Moment hierarchy for the spin-1/2 Heisenberg model on a modulated checkerboard lattice, J = (1, −0.5, 0.3, −1)

Spins 1/2 sit on an infinite checkerboard lattice with a periodic pattern of couplings. Its 2D cell has eight sites (A1 to A8), and A4(0,1) is A4 shifted by (0,1) cells. Each cell's 24 bonds form four symmetry classes:
class 1, J₁ = 1: A1–A4(0,1), A2–A5, A3–A6(0,1), A7–A8 (making dimers)
class 2, J₂ = −0.5: A1–A5, A1–A7(−1,1), A2–A3, A2–A4, A3–A8, A4–A8, A5–A6(−1,1), A6–A7 (making squares)
class 3, J₃ = 0.3: A1–A3, A2–A7(−1,0), A4–A6, A5–A8(−1,0) (making dimers)
class 4, J₄ = −1: A1–A2, A1–A2(0,1), A3–A5, A3–A5(1,0), A4–A7, A4–A7(−1,0), A6–A8, A6–A8(0,−1) (making chains)
H = Σ J Sᵢ·Sⱼ counts each bond once, with ħ = 1. Bound the ground-state energy per site, e.

Bounds and proved ranges are rounded outwards (lower ends down, upper ends up), and a tiny safety margin can shift even round values. Gaps and percentages come from the printed numbers.

Let c₁, c₂, c₃, c₄ be the means of ⟨S·S⟩ over each class. Then e = 0.5 c₁ − 0.5 c₂ + 0.15 c₃ − c₄. Adding angular momenta shows c₁ ≥ −3/4 on a bond, −c₂ ≥ −1/4 on a bond, −c₄ ≥ −1/4 on a bond and c₁ + c₃ ≥ −1 on a two-arm star (A1, A3, A4(0,1)). Multiplying by 0.35, 0.5, 1 and 0.15 and summing gives e ≥ −0.7875.

Any state bounds e from above. These repeat a unit along the given cell vectors, perhaps with commuting or disjoint gates on top, so that interval arithmetic can evaluate them on the infinite lattice.
optimized unit | repeated by | e ≤
eight unentangled spins | (1,0) (0,1) | −0.2875 + 10⁻⁶
eight spins with 24 commuting gates exp(−iθSᶻSᶻ), one a bond, in local axes | (1,0) (0,1) | −0.3875
one 16-site cluster | (1,1) (1,−1) | −0.3959
one 16-site and one 8-site cluster joined by six 4-site gates | (1,1) (1,−2) | −0.4028

The matrix ⟨P†Q⟩ over any list of operators is positive semidefinite in every state. A ground state averaged over symmetries keeps its energy, so entries can be equated under translations and 8 point operations, and many vanish or coincide by spin symmetries and time reversal. Optimizing over the remaining entries, or moments, is a semidefinite program, whose dual certificate is verified in interval arithmetic. The list is centred on A1, with 1 included, and reach is the sum of an operator's sites' distances from the centre, in bonds. For example, with A1, A4(0,1), A5 as sites 0 to 2, the matrix's real part, summed over components, includes
P \ Q | S₀ | S₁ | S₂ | iS₀×S₁ | iS₀×S₂
S₀ | 3/4 | c₁ | c₂ | −c₁ | −c₂
S₁ | c₁ | 3/4 | ⟨S₁·S₂⟩ | c₁ | 0
S₂ | c₂ | ⟨S₁·S₂⟩ | 3/4 | 0 | c₂
iS₀×S₁ | −c₁ | c₁ | 0 | 3/8 − (1/2)c₁ | (1/2)⟨S₁·S₂⟩
iS₀×S₂ | −c₂ | 0 | c₂ | (1/2)⟨S₁·S₂⟩ | 3/8 − (1/2)c₂

rung | operators added (how many) | moments | e ≥ | relative gap to −0.4028 | uncertified c₁, c₂, c₃, c₄ | seconds
1 | Sᵢ to reach 1 (7) | 13 | −0.8626 | 114% | −0.75, −0.75, −0.75, 0.75 | <0.1
2 | Sᵢ to reach 2 (23) | 45 | −0.8626 | 114% | −0.75, −0.75, −0.75, 0.75 | <0.1
3 | Sᵢ·Sⱼ on bonds to reach 3 (30) | 197 | −0.4629 | 15% | −0.61, −0.13, −0.47, 0.16 | <0.1
4 | Sᵢ×Sⱼ on bonds to reach 3 (30) | 491 | −0.4250 | 5.5% | −0.61, −0.11, −0.21, 0.14 | 0.1
5 | rank-2 SᵢSⱼ on bonds to reach 3 (30) | 491 | −0.4250 | 5.5% | −0.61, −0.11, −0.21, 0.14 | 0.1
6 | products of spins two steps apart to reach 2 (75) | 1187 | −0.4213 | 4.6% | −0.62, −0.10, −0.23, 0.13 | 0.7
7 | three-spin products to reach 2 (60) | 1187 | −0.4162 | 3.3% | −0.63, −0.11, −0.21, 0.12 | 1
8 | Sᵢ to reach 3 (47); Sᵢ×Sⱼ on bonds to reach 5 (86); three-spin products to reach 3 (140) | 4359 | −0.4124 | 2.4% | −0.64, −0.10, −0.19, 0.11 | 23
Rank 2 is the symmetric traceless part of the tensor product, and pairs two steps apart get all three products. Three-spin products live on connected triples, as Sᵢ(Sⱼ·Sₖ) and Sᵢ·(Sⱼ×Sₖ). The levels of a two-arm star require c₁ + c₃ ≥ −1, but rungs 1, 2 and 3 have −1.50, −1.50 and −1.08. Rung 4 has −0.82.

Starting from rung 7's −0.4162, each group of operators is either dropped or extended by one shell, and the extensions' gains were used to choose rung 8:
operators | e ≥ if dropped | next reach (how many) | moments | e ≥ if extended
Sᵢ | −0.4192 | 3 (47) | 1753 | −0.4149
Sᵢ·Sⱼ on bonds | −0.4164 | 4 (52) | 1529 | −0.4161
Sᵢ×Sⱼ on bonds | −0.4191 | 4 (52) | 1871 | −0.4150
rank-2 SᵢSⱼ on bonds | −0.4162 | 4 (52) | 2213 | −0.4162
products of spins two steps apart | −0.4179 | not run | – | –
three-spin products | −0.4213 | 3 (140) | 1557 | −0.4152
Dropping three-spin products costs most, 0.0051 or 38% of that rung's gap. Adding Sᵢ·Sⱼ on bonds gained 0.3997 at first, but only 0.0002 of that is lost by dropping them now.

Rung 8 raises the −0.7875 worked out above to −0.4124, with a separate certificate that isn't printed. So −0.4124 ≤ e ≤ −0.4028, which is 0.1153 to 0.1249 below the unentangled state's −0.2875. Diagonalizing 16 sites with periods (1,1) (1,−1) gives an uncertified −0.4162, which the lower bound rules out for the infinite lattice. Minimizing and maximizing a mean under rung 7 and e ≤ −0.4028 bounds it too.
symmetry-averaged mean | rung 8, uncertified | best trial state | proved range
c₁ | −0.643 | −0.683 | −0.728 to −0.492
c₂ | −0.099 | −0.079 | −0.193 to −0.022
c₃ | −0.194 | −0.152 | not run
c₄ | 0.111 | 0.078 | 0.040 to 0.190
S·S on A1–A6(0,1) (2 steps) | 0.153 | not run | 0.025 to 0.231
S·S on A1–A6(−1,1) (2 steps) | 0.061 | not run | −0.133 to 0.199
S·S on A1–A1(1,0) (3 steps) | 0.063 | not run | ≥ −0.161
S·S on A1–A7 (3 steps) | −0.069 | not run | not run
S·S on A1–A1(1,1) (4 steps) | 0.073 | not run | not run

At other values of J₂, rung 7 and a state with commuting gates, its repeating unit and angles chosen afresh for each row, give these bounds, beside the rung's uncertified means:
J₂ | e ≥ | e ≤ | relative gap | c₁ | c₂ | c₃ | c₄ | S·S on A1–A6(0,1)
−1.1 | −0.4012 | −0.3624 | 11% | −0.55 | 0.07 | −0.20 | 0.02 | 0.10
−0.9 | −0.3949 | −0.3124 | 26% | −0.64 | −0.001 | −0.21 | 0.05 | 0.13
−0.7 | −0.4003 | −0.3749 | 6.8% | −0.65 | −0.05 | −0.20 | 0.08 | 0.15
−0.3 | −0.4431 | −0.4144 | 6.9% | −0.59 | −0.16 | −0.23 | 0.16 | 0.18
−0.1 | −0.4806 | −0.4520 | 6.3% | −0.55 | −0.21 | −0.25 | 0.19 | 0.20
0.3 | −0.5814 | −0.5492 | 5.9% | −0.47 | −0.29 | −0.27 | 0.22 | 0.22